Metropolis dynamics of binary sequences without 111

Each site of an infinite chain holds 0 or 1. There may be no string 111. A configuration's weight has a factor 2 for each 1. Each site flips at the rate min(1, new weight/old weight). Bound the generator's gap Δ in equilibrium.

All bounds are rounded outwards (lower ones down, upper ones up). The percentage width comes from the printed bounds.

Minus the generator is H = Σhᵢ, where hᵢ flips site i (the dot), and is a projector times the sum g of its two rates:
context | 0 → 1 | 1 → 0 | g
00·00 00·01 00·10 01·00 01·01 10·00 10·01 10·10 | 1 | 1/2 | 3/2
Elsewhere its value is forced.
The moves connect all fillings of 2 or more sites, so only constants are invariant.

Path coupling gives Δ ≥ κ if a one-site difference between two copies always heals faster, by κ, than it spreads. It spreads to a neighbour at the difference of that neighbour's two flip rates. The worst contexts, one for each net rate:
context | healing rate | spreading rates at offsets −2,−1,1,2 | net
0000·0000 | 3/2 | 0, 0, 0, 0 | 3/2
0000·0100 | 3/2 | 0, 0, 1, 0 | 1/2
0000·1000 | 3/2 | 0, 1, 0, 1 | −1/2
So it fails.

On 2 free sites (in parentheses) between fixed ones, the nonzero blocks of H are
00(00,01,10,11)00 (and 3 more with this spectrum): [[4,−2,−2,0], [−1,3,0,−2], [−1,0,3,−2], [0,−1,−1,2]]/2, eigenvalues 0, 3/2 (×2), 3
00(00,01,10)10 (and 4 more with this spectrum): [[4,−2,−2], [−1,1,0], [−1,0,1]]/2, eigenvalues 0, 1/2, 5/2
00(00,10)11 (and 5 more with this spectrum): [[2,−2], [−1,1]]/2, eigenvalues 0, 3/2

On 3 free sites, the slowest blocks of H are
00(000,001,010,011,100,101,110)00 (and 3 more with this spectrum): [[6,−2,−2,0,−2,0,0], [−1,5,0,−2,0,−2,0], [−1,0,5,−2,0,0,−2], [0,−1,−1,2,0,0,0], [−1,0,0,0,5,−2,−2], [0,−1,0,0,−1,2,0], [0,0,−1,0,−1,0,2]]/2, characteristic polynomial x(2x² − 7x + 4)²(2x² − 13x + 19), eigenvalues 0, (7 − √17)/4 (×2), (13 − √17)/4, (7 + √17)/4 (×2), (13 + √17)/4
00(000,001,010,100,101,110)10 (and 3 more with this spectrum): [[6,−2,−2,−2,0,0], [−1,3,0,0,−2,0], [−1,0,3,0,0,−2], [−1,0,0,5,−2,−2], [0,−1,0,−1,2,0], [0,0,−1,−1,0,2]]/2, eigenvalues 0, 1/2, 3/2, 2, 5/2, …
01(000,001,010,100,101)10: [[6,−2,−2,−2,0], [−1,3,0,0,−2], [−1,0,1,0,0], [−1,0,0,3,−2], [0,−1,0,−1,2]]/2, characteristic polynomial x(2x − 3)(4x³ − 24x² + 37x − 11), eigenvalues 0, 0.389, 3/2, 1.91, 3.70
01(000,010,100)11 (and 1 more with this spectrum): [[4,−2,−2], [−1,1,0], [−1,0,1]]/2, eigenvalues 0, 1/2, 5/2

A short certificate, checked exactly, is M = 0.44{h₁,h₂} + 0.12{h₂,h₃} + 0.44{h₃,h₄} + 0.5{h₁,h₃} + 0.5{h₂,h₄} + {h₁,h₄} + ΣᵢΣ_P aᵢ(P) g(P) Pᵢ ≥ 0, where h = Σg(P) P, with one projector P for each context:
context | g | a₁, a₂, a₃, a₄ | g − Σa
00·00 | 3/2 | 0.55, 0, 0, 0.73 | 0.22
00·01 | 3/2 | 0.25, 0.3, 0.45, 0.28 | 0.22
00·10 | 3/2 | 0.2, 0.6, −0.05, 0.53 | 0.22
01·00 | 3/2 | 0.55, −0.05, 0.6, 0.18 | 0.22
01·01 | 3/2 | 0.2, 0.1, 0.75, 0.23 | 0.22
10·00 | 3/2 | 0.3, 0.44, 0.3, 0.24 | 0.22
10·01 | 3/2 | 0.3, 0.35, 0.35, 0.28 | 0.22
10·10 | 3/2 | 0.23, 0.75, 0.09, 0.21 | 0.22
The anticommutators have total weight 1 at each distance up to 3, as in H², and farther terms commute and have products ≥ 0. So the translates of M add up to at most H² − 0.22H, and Δ ≥ 0.22.

The transfer matrix on 00, 01, 10, 11 is [[1,2,0,0], [0,0,1,2], [1,2,0,0], [0,0,1,0]]. From x(x³ − x² − 2x − 4) = 0 its top eigenvalue is 2.468, with left vector (1, 2, 1.468, 1.621) and right (1, 0.7338, 1, 0.4053). Unrounded, these give P(000) = 0.0883, P(001) = 0.130, P(010) = 0.177, P(011) = 0.143, P(100) = 0.130, P(101) = 0.190, P(110) = 0.143, which add up to 1 before rounding.

Upper bounds. A test function Σₓe^(ikx)uₓ gives Δ ≤ f/S, its Dirichlet form over its variance, per site. Below, [w] is 1 where the string w occurs and 0 elsewhere. For u = [0] at k = 2π/3, f sums probability × rate × |change|² over one direction of each move that contributes: (1→0) 0.4626 × 1/2 × 1. S is the Fourier sum of the covariances at all distances, and both come from unrounded values. The best few distinct bounds from each length of string, with k the best multiple of π/2 or π/3 for each u:
u | mean | covariance at distance 0, 1, … | k | S | f | Δ ≤
[0] | 0.537 | 0.249, −0.0710, −0.0240 | 2π/3 | 0.4355 | 0.2313 | 0.532
[01] | 0.320 | 0.217, −0.102, 0.00285 | 2π/3 | 0.3885 | 0.3029 | 0.780
[11] | 0.143 | 0.123, −0.0205, −0.0205 | 2π/3 | 0.212 | 0.143 | 0.675
[011] | 0.143 | 0.123, −0.0205, −0.0205 | 2π/3 | 0.212 | 0.143 | 0.675
[101] | 0.190 | 0.154, −0.0361, 0.0263 | 2π/3 | 0.206 | 0.159 | 0.772
[0110] | 0.143 | 0.123, −0.0205, −0.0205, 0.0176 | 2π/3 | 0.212 | 0.143 | 0.675
Optimizing u on 3, 4, 5, 7, 9 sites (3, 6, 11, 37, 125 parameters, 0.1 s) gives Δ ≤ 0.432, 0.3928, 0.3923, 0.3920, 0.3919 at k = 17π/24, 11π/16, 11π/16, 11π/16, 11π/16.

Lower bounds. Let εₘ be the least nonzero level of m consecutive terms with the worst fixed boundary. Terms more than 2 apart commute, so their products are ≥ 0, and ‖h‖ ≤ 3/2. Squaring the block and adding its translates, as Knabe did, then gives Δ ≥ (mεₘ − 2² × 3/2)/(m − 2), which no length below makes positive. More flexibly, a semidefinite program makes Σᵢⱼhᵢhⱼ/(m − |i − j|) − γΣhᵢ/m + Y⊗1 − 1⊗Y ≥ 0 on the block, where Y acts on the excited states of m − 1 terms, within each class of strings that they connect. Over all translates Y cancels and only distant products are missing, so H² ≥ γH and Δ ≥ γ.
m | largest matrix | εₘ ≥ | that boundary | unknowns in Y | γ | seconds
3 | 7 | 0.3891 | 01…10 | 45 | fails (≈ −0.090) | 0.03
4 | 13 | 0.4352 | 00…10 | 185 | 0.338 | 0.1
5 | 24 | 0.3957 | 01…10 | 688 | 0.380 | 0.3
6 | 44 | 0.3839 | 01…10 | 2443 | 0.3878 | 2
7 | 81 | 0.4042 | 00…10 | 8475 | 0.3899 | 80
8 | 149 | 0.3896 | 01…10 | – | not run | 0.09
9 | 274 | 0.3829 | 01…10 | – | not run | 0.3

What mattered at m = 5. Each version of that inequality is limited by a worst block state (uncertified), whose products at distance 0, 1, … add up to about the best γ, in units of its energy. With Y = 0 it has 18, 31, 2, 31, 18% of its energy on successive terms, whereas Y forces equal shares.
version | % of its energy in the leading contexts | products by distance | γ
Y = 0 | 01·01: 31, 10·10: 31, 10·01: 10, 00·10: 8, the rest: 20 | 1.5000, −1.1865, −0.2932, 0.0707, ≈0 | 0.0910
no products beyond distance 2 | 01·01: 23, 10·10: 23, 00·10: 14, 01·00: 14, the rest: 26 | 1.500, −0.829, −0.532 | 0.138
full | 01·01: 23, 10·10: 23, 00·10: 14, 01·00: 14, the rest: 26 | 1.500, −0.777, −0.435, 0.091, 0.002 | 0.380

So 0.3899 ≤ Δ ≤ 0.3919, a width of 0.51% of the upper bound.